The Ising ferromagnet in a field on a three-dimensional net with coordination 4, 6 and 8, from its Lee–Yang zeros

The infinite net has sites A, B and C in each cell (r₁,r₂,r₃). The bonds are A–A(1,0,0), A–B, A–B(0,0,−1), A–C(0,−1,0), A–C(0,−1,−1), B–B(1,0,0), B–B(1,0,1), B–C, B–C(0,0,−1) and their translates, where a bare letter means cell 0. Relative to all spins up, each bond of unlike spins has weight u = e^(−2βJ) = 3/4, and each down spin z = e^(−2βh) = 1/4. Bound p = lim (ln Z)/N per site.

Bounds are rounded outwards (lower ones down, upper ones up), and the table's gaps come from the printed numbers.

By Lee and Yang all zeros lie at z = e^(iθ), so p is the mean of g(x) = ½ ln(9/16 + (1/4)x) over x = 2 − 2cos θ in [0, 4], and g's derivatives alternate in sign. The cluster expansion p = Σ bₖzᵏ gives cₖ = ⟨cos kθ⟩ = −k bₖ, and then ⟨x⟩ = 2 − 2c₁, ⟨x²⟩ = 6 − 8c₁ + 2c₂, and so on.

A cell has one site of coordination 4, one site of coordination 6 and one site of coordination 8, nine bonds, no triangles and eleven four-rings. Expanding the density of down spins on Weitz's tree of self-avoiding walks gives, per cell of three sites:
3b₁ = u⁴ + u⁶ + u⁸, so c₁ ≈ −0.1982
3b₂ = (3/2)u⁸ + u¹⁰ − (3/2)u¹² − (5/2)u¹⁶, so c₂ ≈ −0.08927
3b₃ = u¹⁰ + (7/3)u¹² − 4u¹⁶ − (23/3)u¹⁸ + 4u²⁰ − 5u²² + (31/3)u²⁴, so c₃ ≈ −0.06105
3b₄ = 7u¹⁴ − (9/4)u¹⁶ − 4u¹⁸ − (17/2)u²⁰ − 36u²² + (77/4)u²⁴ + 57u²⁶ − 29u²⁸ + 48u³⁰ − (209/4)u³², so c₄ ≈ −0.04541
3b₅ = 5u¹⁶ + 13u¹⁸ − (19/5)u²⁰ − 16u²² − 168u²⁴ + 126u²⁶ − 16u²⁸ + (1851/5)u³⁰ − 50u³² − 431u³⁴ + 270u³⁶ − 394u³⁸ + (1476/5)u⁴⁰, so c₅ ≈ −0.03586
3b₆ = u¹⁸ + (87/2)u²⁰ − 19u²² + (163/2)u²⁴ − 510u²⁶ − 148u²⁸ + (514/3)u³⁰ + 2401u³² − 1905u³⁴ + (2707/2)u³⁶ − 3349u³⁸ − 367u⁴⁰ + 3501u⁴² − (5167/2)u⁴⁴ + 3118u⁴⁶ − (10739/6)u⁴⁸, so c₆ ≈ −0.03119

For k = 0, 1, …, the moments mₖ = ⟨xᵏ⟩ begin 1, 78523/32768, then about 7.40678, 24.9958, 88.0811, 318.462. The means of (4 − x)xᵏ begin 52549/32768, then about 2.17855, 4.63134, 11.9020, 33.8630. These means, and the rules and series below, use the unrounded cₖ.

A Gauss, Radau or Lobatto rule replaces the spectrum by a few weighted nodes with the same moments up to order K, fixing none, one or both ends of x's range as nodes. The others are the roots of a polynomial that is orthogonal under the weight which vanishes at those ends. The rule integrates a Hermite interpolant of g, whose remainder has one sign, so rules with a node at 0 give lower bounds and the others upper bounds.
K = 1: Lobatto gives 0.4009 g(0) + 0.5991 g(4) ≈ −0.1153 + 0.1337, so p ≥ 0.018.
   Gauss gives g(2.396), so p ≤ 0.075.
K = 2: Radau gives 0.2247 g(0) + 0.77529 g(3.0909) ≈ −0.06464 + 0.11207, so p ≥ 0.0474.
   Radau gives 0.607100 g(1.35848) + 0.3929 g(4) ≈ −0.031268 + 0.087673, so p ≤ 0.0565.
K = 3: Lobatto gives 0.1447 g(0) + 0.5468 g(2.126) + 0.30847 g(4) ≈ −0.04163 + 0.02456 + 0.06883, so p ≥ 0.0517.
   Gauss, from the roots of x² − 4.35400x + 3.02685, gives 0.41620 g(0.86838) + 0.58380 g(3.4856) ≈ −0.0518 + 0.1052, so p ≤ 0.0534.
K = 4: Radau, from the roots of x² − 5.14777x + 5.48029, gives 0.1005987 g(0) + 0.411668 g(1.50403) + 0.487733 g(3.64374) ≈ −0.028940 − 0.013063 + 0.094522, so p ≥ 0.05251.
   Radau, from the roots of x² − 3.35585x + 1.67089, gives 0.306982 g(0.60809) + 0.449124 g(2.7478) + 0.243894 g(4) ≈ −0.05159 + 0.05001 + 0.05442, so p ≤ 0.05284.

Gaps are relative to the last row's midpoint, p ≈ 0.0527.
K | p ≥ | p ≤ | gap/p
5 | 0.052664 | 0.052730 | 0.13%
6 | 0.052694 | 0.052708 | 0.027%
7 | 0.0527004 | 0.0527034 | 0.0057%
These rules and 7 exact moments took 3 s. The cluster expansion begins with about 0.04954 + 0.002790 + 0.0003179 + 4.434×10⁻⁵ ≈ 0.05269. Over a range of z, K = 7 gives:
z | p ≥ | p ≤
1/10 | 0.020284 | 0.020285
1/4 | 0.052700 | 0.052704
1/2 | 0.11345 | 0.11408
3/4 | 0.180 | 0.193
9/10 | 0.208 | 0.255

The magnetization is M = ⟨(15/16)/(9/16 + (1/4)x)⟩. That function's derivatives have the opposite signs, so the K = 7 rules swap sides and give 0.887386 ≤ M ≤ 0.887434. Using only |cₖ| ≤ 1 beyond order 7 would leave a gap of 4.9×10⁻⁶ in p, 1.6 times the one in the row K = 7.